Magnetization steps of spins 1/2 on a polyhedron of 18 triangles and 6 quadrilaterals

All 17 sites have spin s = 1/2. H = Σ J Sᵢ·Sⱼ over 39 bonds:
J = 1 on the path 1–2–…–17, 1–4, 1–14, 2–8, 2–16, 3–5, 3–7, 3–8, 4–13, 5–7, 5–12, 5–13, 6–10, 6–12, 7–9, 8–16, 8–17, 9–17, 11–15, 11–17, 12–15, 13–15, 14–16, 15–17
Bound the lowest energy E(S) of each total spin. With M the total Sᶻ, which M are provably the ground state's in H − hM?

Bounds on E(S) are rounded outwards (lower ones down, upper ones up). Gaps, steps and percentages come from the printed numbers.

The polarized state has E(17/2) = 39×0.25 = 9.75. A magnon Σ uᵢS⁻ᵢ lowers this by ε if εuᵢ = Σⱼ J sⱼ(uᵢ − uⱼ). Here Σⱼ J sⱼ is 1.5 on {1,10}, 2 on {2,4,6,9,11,14}, 2.5 on {3,7,12,13,16,17} and 3 on {5,8,15}, which leads to ε(ε − 1)²(ε − 5/2)²(ε − 7/2)²(ε − 4)(ε² − (9/2)ε + 17/4)(ε² − 5ε + 23/4)²(ε³ − (13/2)ε² + (47/4)ε − 21/4) = 0. The largest ε is 4. Magnons are bosons whose hard cores and SᶻSᶻ repulsion (J > 0) only raise the energy, so E(17/2 − k) ≥ 9.75 − 4k, and ε is the saturation field. A mode with this ε has u = 1 on {3,7,12,13,16,17} and −2 on {5,8,15}, and 0 elsewhere.

For S = 11/2, split H − (81/22)M into solvable pieces and their symmetry images, whose minima add up to a lower bound. S(A) sums the spins on the sites A, and a ⊗ b → c gives the sizes of two spins and of their sum. M′ is a piece's own M:
  (4/11) S₁·S₂ − (4/11)M′ is least at 1/2 ⊗ 1/2 → 0: (4/11)×(−3/4) − (4/11)×0 = −3/11; likewise S₁·S₄, S₁·S₁₄, S₆·S₁₀, S₉·S₁₀ and S₁₀·S₁₁
  (2/11) S₃·S₇ − (2/11)M′ is least at 1/2 ⊗ 1/2 → 0: (2/11)×(−3/4) − (2/11)×0 = −3/22; likewise S₁₂·S₁₃ and S₁₆·S₁₇
  (3/11) S₃·S(2,4) − (9/22)M′ is least at 1/2 ⊗ 1 → 1/2: (3/11)×(−1) − (9/22)×(1/2) = −21/44; likewise S₇·S(6,9), S₁₂·S(6,11), S₁₃·S(4,14), S₁₆·S(2,14) and S₁₇·S(9,11)
  (2/11) S₅·S(3,4,6,7,12,13) is least at 1/2 ⊗ 3 → 5/2: (2/11)×(−2) = −4/11; likewise S₈·S(2,3,7,9,16,17) and S₁₅·S(11,12,13,14,16,17)
  (9/44) S(2,3,8)² − (27/44)M′ is least at spin 1/2: (9/44)×(3/4) − (27/44)×(1/2) = −27/176 [12 images]
  (9/44) S(3,5,7)² − (27/44)M′ is least at spin 1/2: (9/44)×(3/4) − (27/44)×(1/2) = −27/176; likewise S(3,7,8)², S(5,12,13)², S(8,16,17)², S(12,13,15)² and S(15,16,17)²
  (7/22) S(1,3)·S(2,4) − (7/11)M′ is least at 1 ⊗ 1 → 1: (7/22)×(−1) − (7/11)×1 = −21/22 [6 images]
Bonds in several pieces get their full J: 4/11 + 2×7/22 = 1 on 1–2; 9/22 + 7/22 + 3/11 = 1 on 2–3; 2×9/22 + 2/11 = 1 on 2–8, 3–5, 3–7 (and bonds equivalent by symmetry). The pieces' fields total 3×7/11 + 3×4/11 = 3 on 1, 10; 2×7/11 + 2×27/44 + 2×9/22 + 4/11 = 81/22 on 2, 4, 6, 9, 11, 14; 7/11 + 4×27/44 + 9/22 + 2/11 = 81/22 on 3, 7, 12, 13, 16, 17; 6×27/44 = 81/22 on 5, 8, 15. The field missing on single spins costs at most 2×(15/22)×(1/2) = 15/22. Subtract the squares' s(s+1) terms, 729/88. The sum is −6×3/11 − 3×3/22 − 6×21/44 − 3×4/11 − 12×27/176 − 6×27/176 − 6×21/22 − 15/22 − 729/88 = −258/11, so at M = S, E(S) ≥ −258/11 + (81/22)S.

A moment bound minimizes ⟨H⟩ requiring only ⟨O†O⟩ ≥ 0 for spin polynomials O of a given degree, and that S² acts as S(S+1) in the moments used. From degree 2 it also uses two facts about a sector's lowest state: ⟨[H, Sᵢ·Sⱼ×Sₖ]⟩ = 0, and ⟨[O, [H, O]]⟩ ≥ 0 for O = Σ c Sᵢ·Sⱼ. At S = 11/2 the sizes are 21 (<0.1 s) and 704 (2 s) moments. Certified bounds on E(S), with the pieces retuned for each S:
S | multiplets | magnons ≥ | pieces ≥ | degree 1 ≥ | degree 2 ≥ | trial ≤
15/2 | 16 | 5.750 | 5.383 | −4.340 | 5.704 | 5.750
13/2 | 119 | 1.750 | 1.016 | −7.554 | 1.969 | 2.152
11/2 | 544 | −2.250 | −3.205 | −10.340 | −1.167 | −0.937
9/2 | 1700 | −6.250 | −6.750 | −12.697 | −3.852 | −3.390
7/2 | 3808 | −10.250 | −9.750 | −14.626 | −6.062 | −5.604
5/2 | 6188 | −14.250 | −11.250 | −16.125 | −7.784 | −7.265
3/2 | 7072 | −18.250 | −11.750 | −17.187 | −9.005 | −8.575
1/2 | 4862 | −22.250 | −11.750 | −17.805 | −9.684 | −9.399

Relative to the spectrum's width, about 9.75 + 9.399 = 19.149, the worst gaps to the trial energies are 67% for magnons (at S = 1/2), 22% for pieces (at S = 7/2), 53% for degree 1 (at S = 15/2) and 2.7% for degree 2 (at S = 5/2).

M = S is lowest wherever its trial energy − hS is below the lower bound − hS′ of every other spin S′. That proves these steps below saturation:
  M = 1/2 between h = 0 and −9.005 + 9.399 = 0.394
  M = 13/2 between h = 2.152 + 1.167 = 3.319 and 5.75 − 2.152 = 3.598
  M = 15/2 between h = 5.75 − 1.969 = 3.781 and 9.75 − 5.75 = 4
The widest of these, at 1/17 of the full M, spans 9.9% of the saturation field. The table leaves M = 3/2, 5/2, 7/2, 9/2 and 11/2 undecided.